Two-electron density-matrix bounds for doublet MgS⁺ at 4.6 Å, (7e, 8o)

The bond is stretched from 2.29 to 4.6 Å. H is the Coulomb Hamiltonian of 7 electrons in the 8 natural orbitals of a ²B₁ CASSCF/def2-TZVP solution, with 10 inner orbitals (6 a₁, 2 b₁, 2 b₂) kept full. This finite model is defined by its integrals in double precision, and its lower bounds say nothing about the continuum.

Orbitals (C2v labels; main atomic weights; outer means beyond the valence shells):
1 (a₁): S 3sσ
2 (b₂): S 3pπ
3 (a₁): σ; S 3p 50%, Mg 3s 49%
4 (b₁): S 3pπ
5 (a₁): σ*; S 3p 50%, Mg 3s 49%
6 (a₁): outer S d
7 (b₂), 8 (b₁): outer S dπ

The determinant Φ with occupations |22210000⟩ and unpaired spins up lies at −596.7203 hartree. E is H's lowest doublet eigenvalue, in millihartree (mEh) from there, and −E will be called the correlation energy. How closely does each positivity condition bound E, and what does it forbid?

Energy bounds are rounded outwards (lower ones down, upper ones up). The gaps and percentages that follow come from the printed numbers, and are rounded down where marked ≥.

⟨H⟩ is linear in the one- and two-electron density matrices (the moments), so its minimum under conditions that every state obeys is a lower bound, here certified in interval arithmetic. The minimizing moments are called the optimum. With annihilators a, occupations n = a†a and their total N, ⟨B†B⟩ ≥ 0 for any linear combination B of monomials aa (D), a†a† (Q) or a†a (G). For aaa (T1) or a†aa (T2), the three-electron terms cancel in ⟨B†B + BB†⟩ ≥ 0. With S_z = S = 1/2, the sum rules are ⟨X(N↑ − 4)⟩ = ⟨X(N↓ − 3)⟩ = ⟨XS₊⟩ = 0 for X = 1 or a†a. They fix 6 ↑↑, 12 ↑↓ and 3 ↓↓ electron pairs, and 6, 20 and 10 hole pairs. The 876 distinct moments fill blocks of these sizes.
operators | A₁ | A₂ | B₁ | B₂
D, Q, ΔS_z = 0 | 24 | 8 | 16 | 16
D, Q, ΔS_z = ±1 | 8 | 4 | 8 | 8
G, ΔS_z = 0 | 48 | 16 | 32 | 32
G, ΔS_z = ±1 | 24 | 8 | 16 | 16
T1, ΔS_z = ±1/2 | 64 | 48 | 56 | 56
T1, ΔS_z = ±3/2 | 12 | 16 | 14 | 14
T2, ΔS_z = ±1/2 | 224 | 144 | 184 | 184
T2, ΔS_z = ±3/2 | 64 | 48 | 56 | 56

H couples Φ by V = 142 mEh to a function with occupations |22012000⟩ that lies Δ = 35 above it, so those two alone reach about Δ/2 − √(V² + Δ²/4) = −126. Full CI (588 ²B₁ functions) gives a state Ψ with the leading weights |22210000⟩ 0.407, |22012000⟩ 0.320, |22111000⟩ 0.237, |12111100⟩ 0.0030, |11211010⟩ 0.0030, |12120001⟩ 0.0029 and occupations 1.975, 1.973, 1.089, 0.998, 0.912, 0.020, 0.018, 0.014. With such a weight, Φ may lie well above the Hartree–Fock determinant, which would make relative gaps look smaller. Another doublet lies only about 14 mEh higher, so an optimum may resemble a mixture of states more than Ψ. Ψ proves E ≤ −189.312 and is numerically exact, so a lower bound's gap to that is its own slack. Among cheaper upper bounds, CISD (78 functions) gives −165, CISDT (248 functions) gives −182.4 and CISDTQ (460 functions) gives −189.04, with excitations counted by orbital occupations.

In the ladder, Pauli caps each spin orbital at one electron. An eigenvalue is the least value of a condition's mean square over B with coefficients of norm 1, and the last column has those below −10⁻⁵ of the next two conditions, at each optimum.
conditions | E ≥ | gap | gap over −E | seconds | eigenvalues
D | −2300 | 2110.688 | 1115% | 0.3 | Q −1.5, G −4.3
D+Pauli | −1498 | 1308.688 | 691% | 0.3 | Q −0.91, G −2.9
DQ | −529 | 339.688 | 179% | 0.4 | G −0.72, T1 −0.29
DG | −238.6 | 49.288 | 26% | 0.5 | Q −0.11, T1 −0.12
DQG | −222.0 | 32.688 | 17% | 0.6 | T1 −0.025, T2 −0.024
DQG+T1 | −209.17 | 19.858 | 10% | 1.2 | T2 −0.011
DQG+T2 | −190.256 | 0.944 | 0.50% | 8.6 | T1 −0.00059
DQG+T1+T2 | −190.232 | 0.920 | 0.49% | 7.6 | –

D alone lets orbital 1 [S 3sσ] hold 3.32 electrons, and Pauli closes 38% of the D gap.

The D+Pauli optimum violates Q, for example on orbitals 1 [S 3sσ] and 2 [S 3pπ]. Take B₁ = a†₁↑a†₁↓ and B₂ = a†₂↑a†₂↓.
rounded mean of | Ψ | D+Pauli
B₁†B₁ = (1−n₁↑)(1−n₁↓) = 1 − n₁↑ − n₁↓ + n₁↑n₁↓ | 0.002 | 1.151
B₂†B₂ = (1−n₂↑)(1−n₂↓) = 1 − n₂↑ − n₂↓ + n₂↑n₂↓ | 0.008 | 1.068
B₁†B₂ = a₁↓a₁↑a†₂↑a†₂↓ = a†₂↑a†₂↓a₁↓a₁↑ | 0.003 | −1.955
In the last column the cross term's size exceeds the Cauchy–Schwarz limit √(1.151×1.068) = 1.109. For B = B₁ + B₂, ⟨B†B⟩ = 1.151 + 1.068 − 2×1.955 = −1.691, against 0.016 in Ψ. In all, Q closes 74% of the D+Pauli gap. Imposing this 2×2 block alone gives E ≥ −1464, or 3.5% of the gain from Q. All of Q on these 2 orbitals gives E ≥ −1419, or 8.2% of that gain.

The DQ optimum violates G, for example on orbitals 3 [σ], 4 [S 3pπ] and 5 [σ*]. Take B₁ = a†₄↑a₃↓ and B₂ = a†₄↑a₅↓.
rounded mean of | Ψ | DQ
B₁†B₁ = n₃↓(1−n₄↑) = n₃↓ − n₃↓n₄↑ | 0.006 | −0.033
B₂†B₂ = (1−n₄↑)n₅↓ = n₅↓ − n₄↑n₅↓ | 0.006 | −0.037
B₁†B₂ = (1 − n₄↑)a†₃↓a₅↓ | −0.001 | −0.238
The last column's −0.037 for B₂ is already impossible, and the cross term makes it worse. For B = B₁ + B₂, ⟨B†B⟩ = −0.033 − 0.037 − 2×0.238 = −0.546, against 0.010 in Ψ. In all, G closes 90% of the DQ gap. Imposing this 2×2 block alone gives E ≥ −525, or 1.3% of the gain from G. All of G on these 3 orbitals gives E ≥ −512, or 5.5% of that gain.

The DG optimum violates Q, for example on orbital 4 [S 3pπ]. For B = a†₄↑a†₄↓, B†B = (1−n₄↑)(1−n₄↓) = 1 − n₄↑ − n₄↓ + n₄↑n₄↓ has the mean 0.007 in Ψ, but −0.040 in that optimum. In all, Q closes 34% of the DG gap. Imposing this inequality alone gives E ≥ −238.3, or 1.8% of the gain from Q.

The DQG optimum violates T1, for example on orbitals 2, 4 [S 3pπ] and 6 [outer S d]. For B = a₆↑a₄↑a₂↑ (braces are anticommutators), {B†, B} = n₂↑n₄↑n₆↑ + (1−n₂↑)(1−n₄↑)(1−n₆↑) = 1 − n₂↑ − n₄↑ − n₆↑ + n₂↑n₄↑ + n₂↑n₆↑ + n₄↑n₆↑ has the mean 0.004 in Ψ, but −0.007 in that optimum. In all, T1 closes 39% of the DQG gap. Imposing this inequality alone gains next to nothing. All of T1 on these 3 orbitals gains next to nothing.

The DQG optimum violates T2, for example on orbitals 1 [S 3sσ], 4 [S 3pπ], 5 [σ*] and 8 [outer S dπ]. Take B₁ = a†₈↑a₅↑a₄↑ and B₂ = a†₁↓a₄↓a₄↑.
rounded mean of | Ψ | DQG
{B₁†, B₁} = n₄↑n₅↑(1−n₈↑) + (1−n₄↑)(1−n₅↑)n₈↑ = n₈↑ + n₄↑n₅↑ − n₄↑n₈↑ − n₅↑n₈↑ | 0.369 | 0.429
{B₂†, B₂} = (1−n₁↓)n₄↑n₄↓ + n₁↓(1−n₄↑)(1−n₄↓) | 0.008 | −0.002
{B₁†, B₂} = [n₄↑ + (1−n₄↑)]a†₁↓a†₅↑a₈↑a₄↓ = a†₁↓a†₅↑a₈↑a₄↓ | 0.032 | 0.053
The last column's −0.002 for B₂ is already impossible, and the cross term makes it worse. For B = B₁ − 5B₂, ⟨B†B + BB†⟩ = 0.429 − 25×0.002 − 10×0.053 = −0.151, against 0.249 in Ψ. In all, T2 closes 97% of the DQG gap. Imposing this 2×2 block alone gains next to nothing. All of T2 on these 4 orbitals gives E ≥ −221.1, or 2.8% of the gain from T2.

The DQG+T1 optimum violates T2, for example on orbitals 1 [S 3sσ], 2 [S 3pπ], 5 [σ*] and 7 [outer S dπ]. Take B₁ = a†₁↑a₇↓a₅↓ and B₂ = a†₇↑a₇↓a₂↓.
rounded mean of | Ψ | DQG+T1
{B₁†, B₁} = (1−n₁↑)n₅↓n₇↓ + n₁↑(1−n₅↓)(1−n₇↓) = n₁↑ − n₁↑n₅↓ − n₁↑n₇↓ + n₅↓n₇↓ | 0.6129 | 0.5146
{B₂†, B₂} = n₂↓(1−n₇↑)n₇↓ + (1−n₂↓)n₇↑(1−n₇↓) | 0.0024 | −0.0001
{B₁†, B₂} = [n₇↓ + (1−n₇↓)]a†₅↓a†₇↑a₂↓a₁↑ = a†₅↓a†₇↑a₂↓a₁↑ | −0.0190 | −0.0300
The last column's −0.0001 for B₂ is already impossible, and the cross term makes it worse. For B = B₁ + 11B₂, ⟨B†B + BB†⟩ = 0.5146 − 121×0.0001 − 22×0.0300 = −0.1575, against 0.4853 in Ψ. In all, T2 closes 95% of the DQG+T1 gap. Imposing this 2×2 block alone gives E ≥ −209.13, or 0.2% of the gain from T2. All of T2 on these 4 orbitals gives E ≥ −209.08, or 0.5% of that gain.

The optima's moments, here and above, are uncertified. In this selection, n with no arrow counts both spins, and S is an orbital's spin.
rounded mean of | Ψ | DQG+T1+T2 | DQG+T1 | DQG | DQ
n₁ | 1.975 | 1.974 | 1.963 | 1.956 | 1.768
n₂ | 1.973 | 1.963 | 1.657 | 1.588 | 1.446
n₃ | 1.089 | 1.093 | 1.190 | 1.201 | 1.170
n₄ | 0.998 | 1.001 | 1.077 | 1.133 | 0.988
n₅ | 0.912 | 0.915 | 1.041 | 1.033 | 1.108
n₆ | 0.020 | 0.020 | 0.024 | 0.030 | 0.171
n₇ | 0.018 | 0.019 | 0.024 | 0.030 | 0.184
n₈ | 0.014 | 0.015 | 0.025 | 0.029 | 0.164
a†₅↑a†₅↓a₃↓a₃↑ | −0.366 | −0.363 | −0.272 | −0.294 | −0.026
a†₆↑a†₆↓a₂↓a₂↑ | −0.068 | −0.069 | −0.063 | −0.062 | −0.311
a†₇↑a†₇↓a₂↓a₂↑ | −0.055 | −0.055 | −0.051 | −0.046 | −0.305
S₄·S₅ | −0.124 | −0.124 | −0.145 | −0.133 | −0.357
S₃·S₄ | −0.119 | −0.119 | −0.131 | −0.123 | −0.340

So −190.232 ≤ E ≤ −189.312. CISD provably holds at least 165/222.0 ≥ 74.3% of the correlation energy by DQG, and 165/190.232 ≥ 86.7% by DQG+T1+T2.